Counting the bound states of a well between two plateaus

A particle on the line has H = −d²/dx² + V with V = tanh⁴x + 4 tanh²x − tanh x (ħ²/2m = 1). How many levels E₀ < E₁ < … lie below the continuum? Also enclose the highest of them.

Bounds are rounded outwards (lower ones down, upper ones up). Gaps and percentages come from the rounded numbers as printed.

Put t = tanh x ∈ (−1, 1), so that t′ = 1 − t² and V = t⁴ + 4t² − t, which tends to 6 on the left and 4 on the right. The continuum starts at 4, which is also the min–max value of any level that doesn't exist.

The Rosen–Morse potential V₀ = 6t² has levels eₙ = 6 − (2 − n)² while 2 − n > 0, and a continuum from 6. Since
  V − V₀ + 2 = t⁴ − 2t² − t + 2 = (1 − t)[(t + 1)²(1 − t) + 1] ≥ 0
min–max gives E₂ ≥ 6 − 2 = 4. So there are at most two levels.

Take φ = e^(x/2) (sech x)^(5/6) and the orthogonal χ = (t − 3/5)φ. Matrix elements are taken as (g, Hh) = ∫(g′h′ + Vgh). Averaging over the normalized φ², (n + 5/3)⟨tⁿ⁺¹⟩ = n⟨tⁿ⁻¹⟩ + ⟨tⁿ⟩, so ⟨t⟩ = 3/5, ⟨t²⟩ = 3/5, ⟨t³⟩ = 27/55, ⟨t⁴⟩ = 27/55, ⟨t⁵⟩ = 81/187 and ⟨t⁶⟩ = 81/187. Then
  (φ, Hφ) = ⟨t⁴ + 169t²/36 − 11t/6 + 1/4⟩ = 27/55 + 169/60 − 11/10 + 1/4 = 811/330
  (φ, Hχ) = ⟨t⁵ − 3t⁴/5 + 199t³/36 − 103t²/20 + 31t/60 + 7/20⟩ = 81/187 − 81/275 + 597/220 − 309/100 + 31/100 + 7/20 = 1974/4675
  (χ, Hχ) = ⟨t⁶ − 6t⁵/5 + 6949t⁴/900 − 142t³/15 + 161t²/150 + 26t/25 + 49/100⟩ = 81/187 − 486/935 + 20847/5500 − 1278/275 + 161/250 + 78/125 + 49/100 = 19038/23375
  ‖χ‖² = ⟨t² − 6t/5 + 9/25⟩ = 3/5 − 18/25 + 9/25 = 6/25
The Ritz values solve (E − 811/330)(E − 3173/935) = 649446/874225, so E₀ ≤ 6565/2244 − √((5251/11220)² + 649446/874225) < 1.9449 and E₁ ≤ 6565/2244 + √((5251/11220)² + 649446/874225) < 3.9064. That is below 4, so the count is exactly two.

The Rosen–Morse potential V₀ = 345t²/64 − 63t/64 has levels eₙ = 345/64 − (15/8 − n)² − (3969/16384)/(15/8 − n)² while 15/8 − n > 3√14/16, and a continuum from 141/32. Since
  V − V₀ + 1/2 = t⁴ − 89t²/64 − t/64 + 1/2 = (t² − 7/10)² + (3/320)(t − 5/6)² + 67/19200 ≥ 0
min–max gives E₁ ≥ 1103/256 − 1/2 = 975/256.

So 3.8085 ≤ E₁ ≤ 3.9064, a gap of 99.4% of its binding energy (0.0985). Numerically (uncertified) E₁ ≈ 3.90150. On the same scale the lower bound misses it by 94%, and the upper by 5.0%.